Ising model on the Cairo pentagonal lattice, with J₁, J₂ and J₅

The infinite Cairo pentagonal lattice has sites (0,0), (4,4) of type A and (1,−3), (−3,−1), (3,1), (−1,3) of type B, repeated with periods (8,0) and (0,8), with metric R² = x² + y². Each site has a spin σ = ±1, and H = Σ J σᵢσⱼ, counting each pair once, with couplings labelled by symmetry class.

class | R² | example | pairs per site
1 | 8 | (5,−1) to (3,1), B–B | 1/3
2 | 10 | (0,0) to (3,1), A–B | 4/3
5 | 32 | (0,0) to (4,4), A–A | 2/3

Bound the ground-state energy per site, E₀, for (J₁, J₂, J₅) = (3, −2, 1) and (3, 2, 1).

With spatial averages C = ⟨σᵢσⱼ⟩, the energy per site is E = (1/3)J₁C₁ + (4/3)J₂C₂ + (2/3)J₅C₅. An inequality that holds in every state of a small cluster can be averaged over all the cluster's symmetry images. That makes it a linear constraint on these moments in any configuration, periodic or not. Below, a, b, c, … are the values on a cluster's sites, in order, and brackets give the classes of their pairs. Each step adds a constraint that the last optimum violates, and minimizes E again. The steps were picked from a wider search, with the final certificate known.

For (3, −2, 1), E = C₁ − (8/3)C₂ + (2/3)C₅. Term by term, E ≥ −13/3 at the moments (C₁, C₂, C₅) = (−1, 1, −1).
On the triangle a (0,0), b (3,1), c (4,4) [ab, bc in class 2; ac in 5], ⟨(a−b+c)²⟩ = 3 − 4C₂ + 2C₅ ≥ 1, as the sum is odd, so L₁ = 1 − 2C₂ + C₅ ≥ 0. It was −2 at the last optimum; now linear programming gives E ≥ −3 at (−1, 1, 1).
On the 4-site cluster a (0,0), b (−1,3), c (1,5), d (4,4) [bc in 1; ab, cd in 2; da in 5], one of a = b, b ≠ c, c = d, d = a must fail. Their failure rates obey 2(1 − C₂)/2 + (1 + C₁)/2 + (1 − C₅)/2 ≥ 1, or L₂ = 2 + C₁ − 2C₂ − C₅ ≥ 0. It was −2; now E ≥ −7/3 at (−1, 1/2, 0).
The certificate is E + 7/3 = L₁ + (1/3)L₂ + (2/3)(1 + C₁), in which no term is negative. From above, a search of periodic cells suggests σ = −1 only where 3x − y ≡ 0, 6, 10 mod 16 (12-site cell). Per cell 4 of 4, 4 of 16 and 4 of 8 pairs are antiparallel, which matches the optimum, so E₀ = −7/3.
Relative to the ordering energy (a uniformly random configuration’s energy minus this one’s), 7/3, the gap went 86%, 29%, 0, and dropping one constraint reopens it to 86% (L₁) or 29% (L₂). In this structure (0,8) and (0,0) and their periodic copies can each change at no cost, and no two share a term, so the residual entropy is at least (1/6) ln 2 per site.

For (3, 2, 1), E = C₁ + (8/3)C₂ + (2/3)C₅. With L₁ and L₂, E ≥ −13/3 at (−1, −1, −1).
On the sites of L₁, (a+b+c)² ≥ 1 gives L₃ = 1 + 2C₂ + C₅ ≥ 0. It was −2; now E ≥ −3 at (−1, −1, 1).
On a (4,4), b (0,0), c (−1,3), d (1,5) [cd in 1; bc, da in 2; ab in 5], one of a = b, b ≠ c, c ≠ d, d ≠ a must fail. Their failure rates obey (1 − C₅)/2 + 2(1 + C₂)/2 + (1 + C₁)/2 ≥ 1, or L₄ = 2 + C₁ + 2C₂ − C₅ ≥ 0. It was −2; now E ≥ −7/3 at (−1, −1/2, 0).
The certificate is E + 7/3 = L₃ + (1/3)L₄ + (2/3)(1 + C₁). Take σ = −1 only at (5,−1), (0,0), (−5,1), (−1,3), (7,3), (4,4), with periods (8,8), (8,−8) (12-site cell). Per cell 4 of 4, 12 of 16 and 4 of 8 pairs are antiparallel, which matches the optimum, so E₀ = −7/3.
Relative to the ordering energy, 7/3, the gap went 86%, 29%, 0, and dropping one constraint reopens it to 86% (L₃) or 29% (L₄). For general couplings the multipliers are (J₂ + J₅)/3 on L₃, (J₂ − J₅)/3 on L₄ and (J₁ − J₂ + J₅)/3 on (1 + C₁). Varying J₂ alone, the proof holds for 1 ≤ J₂ ≤ 4. Below 1 the structure is beaten by σ = −1 only where x ≡ 0, 3, 7 mod 8 (6-site cell), with moments (−1, 0, −1). Above 4 it is beaten by σ = −1 on type A and σ = +1 on type B, with moments (1, −1, 1).

The searches whose results were kept took 0.2 s.